Envelope bounds from Coulomb and oscillator tangents

(a) A particle in three dimensions has H = −∇² + V with V = 2r² + 8r + ln(r² + 1)/2 (ħ²/2m = 1). E(n, ℓ) is the level with n radial nodes and angular momentum ℓ. Enclose E(0, 1), E(0, 8) and E(1, 5).
(b) As in (a), with V = 2r² + 8r + 2 ln(r² + 1).
(c) As in (a), with V = 2r² + 8r + 8 ln(r² + 1).

Bounds are rounded outwards (lower ones down, upper ones up). Percentage gaps come from the rounded numbers as printed.

(a) Here V′ = 4r + 8 + r/(r² + 1), and
  (r²V′)′ = 16r + 12r² + r²(r² + 3)/(r² + 1)² ≥ 0
  (V′/r)′ = −8/r² − 2r/(r² + 1)² ≤ 0
So V is convex in −1/r and concave in r². It lies above each tangent A − Z/r, with levels A − Z²/(2n + 2ℓ + 2)², and below each tangent B + ω²r², with levels B + ω(4n + 2ℓ + 3).

E(0, 1). The best Coulomb contact solves r³V′ = 8, near r = 0.874. At r = 5/6, Z = r²V′ = 13525/1647 and A = V + rV′ = 2185/122 + ln(61/36)/2, so E ≥ 2185/122 + ln(61/36)/2 − (13525/6588)² > 13.9. For the oscillator r³V′ = 25/2 near 1.00. At r = 1, ω² = V′/(2r) = 25/4 and B = V − rV′/2 = 15/4 + (1/2) ln 2, so E ≤ 15/4 + (1/2) ln 2 + 5√(25/4) < 16.6.

E(0, 8). The best Coulomb contact solves r³V′ = 162, near r = 2.12. At r = 13/6, Z = r²V′ = 442949/5535 and A = V + rV′ = 78299/1230 + ln(205/36)/2, so E ≥ 78299/1230 + ln(205/36)/2 − (442949/99630)² > 44.7. For the oscillator r³V′ = 361/2 near 2.19. At r = 9/4, ω² = V′/(2r) = 3370/873 and B = V − rV′/2 = 1665/194 + ln(97/16)/2, so E ≤ 1665/194 + ln(97/16)/2 + 19√(3370/873) < 46.9.

E(1, 5). The best Coulomb contact solves r³V′ = 98, near r = 1.84. At r = 7/4, Z = r²V′ = 49147/1040 and A = V + rV′ = 24507/520 + ln(65/16)/2, so E ≥ 24507/520 + ln(65/16)/2 − (7021/2080)² > 36.4. For the oscillator r³V′ = 289/2 near 2.06. At r = 2, ω² = V′/(2r) = 41/10 and B = V − rV′/2 = 38/5 + (1/2) ln 5, so E ≤ 38/5 + (1/2) ln 5 + 17√(41/10) < 42.9.

The bounds, and their gap as a share of the state's kinetic energy, are
level | lower | upper | numerical (uncertified) | kinetic energy (uncertified) | gap
E(0, 1) | 13.9 | 16.6 | 16.17 | 6.12 | 44%
E(0, 8) | 44.7 | 46.9 | 46.55 | 18.7 | 12%
E(1, 5) | 36.4 | 42.9 | 42.04 | 16.9 | 38%

(b) Here V′ = 4r + 8 + 4r/(r² + 1), and
  (r²V′)′ = 16r + 12r² + 4r²(r² + 3)/(r² + 1)² ≥ 0
  (V′/r)′ = −8/r² − 8r/(r² + 1)² ≤ 0
So V is convex in −1/r and concave in r².

E(0, 1). The best Coulomb contact solves r³V′ = 8, near r = 0.843. At r = 4/5, Z = r²V′ = 43136/5125 and A = V + rV′ = 18656/1025 + 2 ln(41/25), so E ≥ 18656/1025 + 2 ln(41/25) − (10784/5125)² > 14.7. For the oscillator r³V′ = 25/2 near 0.966. At r = 1, ω² = V′/(2r) = 7 and B = V − rV′/2 = 3 + 2 ln 2, so E ≤ 3 + 2 ln 2 + 5√7 < 17.7.

E(0, 8). The best Coulomb contact solves r³V′ = 162, near r = 2.08. At r = 17/8, Z = r²V′ = 3680993/45184 and A = V + rV′ = 727107/11296 + 2 ln(353/64), so E ≥ 727107/11296 + 2 ln(353/64) − (3680993/813312)² > 47.2. For the oscillator r³V′ = 361/2 near 2.15. At r = 11/5, ω² = V′/(2r) = 3341/803 and B = V − rV′/2 = 2607/365 + 2 ln(146/25), so E ≤ 2607/365 + 2 ln(146/25) + 19√(3341/803) < 49.5.

E(1, 5). The best Coulomb contact solves r³V′ = 98, near r = 1.80. At r = 7/4, Z = r²V′ = 53263/1040 and A = V + rV′ = 25683/520 + 2 ln(65/16), so E ≥ 25683/520 + 2 ln(65/16) − (7609/2080)² > 38.8. For the oscillator r³V′ = 289/2 near 2.02. At r = 2, ω² = V′/(2r) = 22/5 and B = V − rV′/2 = 32/5 + 2 ln 5, so E ≤ 32/5 + 2 ln 5 + 17√(22/5) < 45.3.

The bounds, and their gap as a share of the state's kinetic energy, are
level | lower | upper | numerical (uncertified) | kinetic energy (uncertified) | gap
E(0, 1) | 14.7 | 17.7 | 17.13 | 6.52 | 46%
E(0, 8) | 47.2 | 49.5 | 49.12 | 19.4 | 12%
E(1, 5) | 38.8 | 45.3 | 44.34 | 17.5 | 37%

(c) Here V′ = 4r + 8 + 16r/(r² + 1), and
  (r²V′)′ = 16r + 12r² + 16r²(r² + 3)/(r² + 1)² ≥ 0
  (V′/r)′ = −8/r² − 32r/(r² + 1)² ≤ 0
So V is convex in −1/r and concave in r².

E(0, 1). The best Coulomb contact solves r³V′ = 8, near r = 0.753. At r = 3/4, Z = r²V′ = 4203/400 and A = V + rV′ = 4227/200 + 8 ln(25/16), so E ≥ 4227/200 + 8 ln(25/16) − (4203/1600)² > 17.8. For the oscillator r³V′ = 25/2 near 0.864. At r = 4/5, ω² = V′/(2r) = 487/41 and B = V − rV′/2 = 16/205 + 8 ln(41/25), so E ≤ 16/205 + 8 ln(41/25) + 5√(487/41) < 21.3.

E(0, 8). The best Coulomb contact solves r³V′ = 162, near r = 1.94. At r = 19/10, Z = r²V′ = 9234019/115250 and A = V + rV′ = 1488783/23050 + 8 ln(461/100), so E ≥ 1488783/23050 + 8 ln(461/100) − (9234019/2074500)² > 57.0. For the oscillator r³V′ = 361/2 near 2.00. At r = 2, ω² = V′/(2r) = 28/5 and B = V − rV′/2 = 8/5 + 8 ln 5, so E ≤ 8/5 + 8 ln 5 + 19√(28/5) < 59.5.

E(1, 5). The best Coulomb contact solves r³V′ = 98, near r = 1.65. At r = 5/3, Z = r²V′ = 27700/459 and A = V + rV′ = 2810/51 + 8 ln(34/9), so E ≥ 2810/51 + 8 ln(34/9) − (13850/3213)² > 47.1. For the oscillator r³V′ = 289/2 near 1.87. At r = 2, ω² = V′/(2r) = 28/5 and B = V − rV′/2 = 8/5 + 8 ln 5, so E ≤ 8/5 + 8 ln 5 + 17√(28/5) < 54.8.

The bounds, and their gap as a share of the state's kinetic energy, are
level | lower | upper | numerical (uncertified) | kinetic energy (uncertified) | gap
E(0, 1) | 17.8 | 21.3 | 20.61 | 8.07 | 43%
E(0, 8) | 57.0 | 59.5 | 58.94 | 22.3 | 11%
E(1, 5) | 47.1 | 54.8 | 53.14 | 20.2 | 38%